The order of the low levels of LiHeH⁴⁺ (line with spacings R and 2R, R = 1.25 bohr)

Two electrons move in the continuum around fixed nuclei: H, Li and He lie on a line in that order, with spacings R and 2R, where R = 1.25. In atomic units Ĥ = h₁ + h₂ + 1/r₁₂, with h = −∇²/2 − 1/r_H − 3/r_Li − 2/r_He. Energies omit the nuclear repulsion, 3/1.25 + 6/2.5 + 2/3.75 ≈ 5.333. The point group is C∞v, of whose rotations about the z axis only multiples of 45° are used to sort the states. Levels are numbered 1¹Σ⁺, 2¹Σ⁺, … in each sector. How much of their order can be proved?

Bounds are rounded outwards (lower ones down, upper ones up). Gaps come from the printed numbers.

The states of h below −1.15 are counted by the eigenvalues above 1 of its Birman–Schwinger kernel. Expanding that in 1518 Sturmians, with a bound on the rest, shows that eigenvalue number 19 is at most 0.957, so there are only 18: 8×σ + 4×π + δ. Gaussian orbitals |i⟩ approximate those, and 2×π + 5×σ more allow for correlation. Bounds on their residuals prove h ≥ Σ eᵢ|i⟩⟨i| − 1.15(1 − P), where P projects on all 27. These are the main ones used below, with their radius about the centre of charge, their mean inverse distance from each kind of centre (which shows where they sit) and their e:

orbital | √⟨r²⟩ | ⟨1/r_H⟩ | ⟨1/r_Li⟩ | ⟨1/r_He⟩ | e
1σ | 0.865 | 0.82 | 3.00 | 0.40 | −6.107
2σ | 1.90 | 0.30 | 0.45 | 1.89 | −3.517
3σ | 1.90 | 1.37 | 0.92 | 0.38 | −2.859
1π | 1.65 | 0.60 | 0.85 | 0.39 | −2.451
4σ | 1.8 | 0.47 | 0.87 | 0.67 | −2.352
2π | 2.4 | 0.40 | 0.47 | 0.57 | −1.764
5σ | 2.7 | 0.49 | 0.48 | 0.47 | −1.633

Without repulsion a configuration has its bare energy, the sum of its e. A state with an electron outside P is only known to lie above −6.107 − 1.15 = −7.257, a ceiling on every bound from these orbitals. Bazley's projection restores part of the repulsion: by Cauchy–Schwarz, 1/r₁₂ is at least the operator that is (Q r₁₂ Q)⁻¹ on a set Q of configurations and 0 elsewhere, so that replacement lowers every level. Here Q holds all 729 products, and the true Ĥ in the same space gives upper bounds (24 s). Each gap is relative to the level's distance below the one-electron ion at −6.105.

level | leading configuration (uncertified) | its bare energy | lower | upper | gap
1¹Σ⁺ | (1σ)² 96% | −6.107 − 6.107 = −12.214 | −10.635 | −10.480 | 3.5%
1³Σ⁺ | 1σ 2σ 99% | −6.107 − 3.517 = −9.624 | −9.199 | −9.194 | 0.16%
2¹Σ⁺ | 1σ 2σ 98% | −6.107 − 3.517 = −9.624 | −9.192 | −9.185 | 0.23%
2³Σ⁺ | 1σ 3σ 97% | −6.107 − 2.859 = −8.966 | −8.245 | −8.225 | 0.94%
3¹Σ⁺ | 1σ 3σ 94% | −6.107 − 2.859 = −8.966 | −8.139 | −8.088 | 2.6%
1³Π | 1σ 1π 93% | −6.107 − 2.451 = −8.558 | −7.879 | −7.858 | 1.2%
3³Σ⁺ | 1σ 4σ 96% | −6.107 − 2.352 = −8.459 | −7.858 | −7.841 | 0.98%
1¹Π | 1σ 1π 87% | −6.107 − 2.451 = −8.558 | −7.826 | −7.790 | 2.1%
4¹Σ⁺ | 1σ 4σ 88% | −6.107 − 2.352 = −8.459 | −7.766 | −7.710 | 3.5%
2³Π | 1σ 2π 94% | −6.107 − 1.764 = −7.871 | −7.441 | −7.416 | 1.9%
2¹Π | 1σ 2π 89% | −6.107 − 1.764 = −7.871 | −7.430 | −7.396 | 2.6%
4³Σ⁺ | 1σ 5σ 73% | −6.107 − 1.633 = −7.740 | −7.357 | −7.342 | 1.2%
5¹Σ⁺ | 1σ 5σ 70% | −6.107 − 1.633 = −7.740 | −7.352 | −7.333 | 1.5%

The same calculation puts every other level at −7.257 or above, so exactly 5·1 + 2·2 + 4·3 + 2·6 = 33 states lie lower, counting each level's spin and spatial degeneracy. The proved order is 1¹Σ⁺ < 1³Σ⁺ < 2¹Σ⁺ < 2³Σ⁺ < 3¹Σ⁺ < {1³Π, 3³Σ⁺} < 1¹Π < 4¹Σ⁺ < {2³Π, 2¹Π} < {4³Σ⁺, 5¹Σ⁺}, with overlapping enclosures in braces. Repulsion puts 3³Σ⁺ below 1¹Π, although 1σ 4σ starts 0.099 above 1σ 1π.

Separate Temple–Lehmann bounds with correlated Gaussians narrow 1¹Σ⁺ to [−10.4925160, −10.4925012], 1³Σ⁺ to [−9.1946123, −9.1945746] and 1³Π to [−7.863215, −7.862314]. That sharpens the order to 1¹Σ⁺ < 1³Σ⁺ < 2¹Σ⁺ < 2³Σ⁺ < 3¹Σ⁺ < 1³Π < 3³Σ⁺ < 1¹Π < 4¹Σ⁺ < {2³Π, 2¹Π} < {4³Σ⁺, 5¹Σ⁺}.

Where one configuration makes up at least half of both a triplet and a singlet of the same symmetry, the best of these enclosures test Hund's rule. The means are those of the pure configuration in each spin:

configuration | levels | ⟨r₁₂⟩ | ⟨1/r₁₂⟩ | singlet − triplet | lower level
1σ 2σ | 1³Σ⁺, 2¹Σ⁺ | 2.48, 2.46 | 0.439, 0.453 | [0.0025746, 0.0096123] | triplet
1σ 3σ | 2³Σ⁺, 3¹Σ⁺ | 1.54, 1.42 | 0.766, 0.946 | [0.086, 0.157] | triplet
1σ 1π | 1³Π, 1¹Π | 1.59, 1.48 | 0.753, 0.887 | [0.036314, 0.073215] | triplet
1σ 4σ | 3³Σ⁺, 4¹Σ⁺ | 1.87, 1.82 | 0.642, 0.810 | [0.075, 0.148] | triplet
1σ 2π | 2³Π, 2¹Π | 2.55, 2.54 | 0.458, 0.474 | [−0.014, 0.045] | undecided
1σ 5σ | 4³Σ⁺, 5¹Σ⁺ | 2.65, 2.65 | 0.467, 0.482 | [−0.010, 0.024] | undecided